O(3) quantum rotors on the square lattice with diagonals

Each site of the infinite square lattice with diagonals (both diagonals of every square are bonds) has a unit vector n with 3 components, whose squared angular momentum L² has levels l(l + 1). A site has 4 side bonds and 4 diagonal bonds.
H = ½ Σ L_i² − (1/8) Σ_side n_i·n_j − (1/8) Σ_diagonal n_i·n_j.
Bound the ground-state energy per site, e.

Bounds are rounded outwards (lower ones down, upper ones up). Gaps come from the printed bounds.

Write the coupling as −½n·γn, where the matrix γ has 1/8 on side bonds and 1/8 on diagonal bonds. Then −1 ≤ γ ≤ 1, and dropping L² gives e ≥ −1/2. Next give each bond the share |γ_ij| of its ends' kinetic energy. Its ground state is rotation invariant, and there it is |γ_ij| times the pendulum L² − cos θ, with cos θ = n_i·n_j, which is tridiagonal on the zonal harmonics C_l, since cos θ C_l = ((l + 1)C_(l+1) + l C_(l−1))/(2l + 1). Its off-diagonal entries are negative, so putting any positive numbers in place of the C_l bounds it by the least ratio of a row's value to its C_l. Successive ratios C_l/C_(l−1) = 0.158, 0.072, 1, 1, … give at least −0.1581. The shares add up to ½ per site, so e ≥ −0.080.

Completing a square gives L_i² ≥ div F_i − F_i² for any tangent field F_i. For a matrix B = b(γ), let F_i be the part of (Bn)_i tangent to the sphere, and s = n_i·(Bn)_i. Then L_i² ≥ 2(B_ii − s) + s² − (Bn)_i², and s² − 2s ≥ −1. What is left of H is a quadratic form in unit vectors, which its extreme eigenvalue bounds, so
e ≥ tr b − 1/2 − ½ max(b² + γ),
with the trace taken per site and the maximum over −1 ≤ γ ≤ 1. Closed walks, with steps u = 1/8 and v = 1/8, give tr γ² = 4u² + 4v² = 1/8, tr γ³ = 24u²v = 3/64, tr γ⁴ = 36u⁴ + 144u²v² + 36v⁴ = 27/512, tr γ⁵ = 480u⁴v + 720u²v³ = 75/2048 and tr γ⁶ = 400u⁶ + 4440u⁴v² + 3600u²v⁴ + 400v⁶ ≈ 0.0337, while tr γ = 0.
b = 1.16 − 0.431γ has tr b = 1.16 and b² + γ = 1.3456 + 0.00008γ + 0.185761γ² ≤ 1.5315, so e ≥ −0.106.
b = 1.105 − 0.471γ − 0.161γ² has tr b ≈ 1.08488 and b² + γ = 1.221025 − 0.04091γ − 0.133969γ² + 0.151662γ³ + 0.025921γ⁴ ≤ 1.2238, so e ≥ −0.028.
b = 1.094 − 0.461γ − 0.131γ² − 0.058γ³ has tr b ≈ 1.07491 and b² + γ = 1.196836 − 0.008668γ − 0.074107γ² − 0.006122γ³ + 0.070637γ⁴ + 0.015196γ⁵ + 0.003364γ⁶ ≤ 1.1972, so e ≥ −0.024.
The spherical model's b = √(1.147 − γ) has tr b ≥ 1.0534 by Gauss quadrature, so e ≥ −0.021.

From above, independent rotors with |ψ|² = exp(κ cos θ) have ⟨cos θ⟩ = m(κ) = coth κ − 1/κ and energy ¼κm − ½m². No κ that was tried goes below 0. Let h = γn. The Jastrow state |ψ|² = exp(½β Σ n·h) has, by parts, the energy (¼β − ½)⟨n·h⟩. Take β = 0.94. Given the neighbours, n·h has the mean |h|m(β|h|). As m(x)/x falls, |h| ≤ 1, and ⟨h²⟩ ≥ 1/8 by Griffiths' inequality, ⟨n·h⟩ ≥ (1/8)m(0.94) ≥ 0.03703, and e ≤ −0.009. If |ψ|² is the distribution of the directions of correlated Gaussian vectors, the bound is only −0.008.

The table collects the lower bounds, by the degree of b. Gaps to −0.009 are relative to the best trial state's |e|, 0.009.
method | e ≥ | gap | seconds
single bonds | −0.080 | 789% | –
degree 1 | −0.106 | 1078% | 0.005
degree 2 | −0.028 | 211% | 0.01
degree 3 | −0.024 | 167% | 0.01
degree 5 | −0.021 | 133% | 0.01
degree 8 | −0.021 | 133% | 0.04
square root | −0.021 | 133% | 0.2
So −0.021 ≤ e ≤ −0.009. Second-order perturbation theory gives −(2 × 1/64 + 2 × 1/64)/6 ≈ −0.010, which isn't excluded. Spin waves give −1/2 + 0.975 ≈ 0.48, above a trial state.

With N components, the coupling scaled as N(N − 1), and the better lower bound's gap relative to the size of the upper bound:
N | factor | e ≥ (bonds) | e ≥ (square root) | e ≤ | state | gap
2 | 1/3 | −0.0267 | −0.0102 | −0.0033 | Jastrow | 209%
5 | 10/3 | −0.2600 | −0.0528 | −0.0324 | Gaussian | 63%
9 | 12 | −0.931 | −0.167 | −0.128 | Gaussian | 30%
16 | 40 | −3.082 | −0.522 | −0.451 | Gaussian | 16%
32 | 496/3 | −12.684 | −2.075 | −1.931 | Gaussian | 7.5%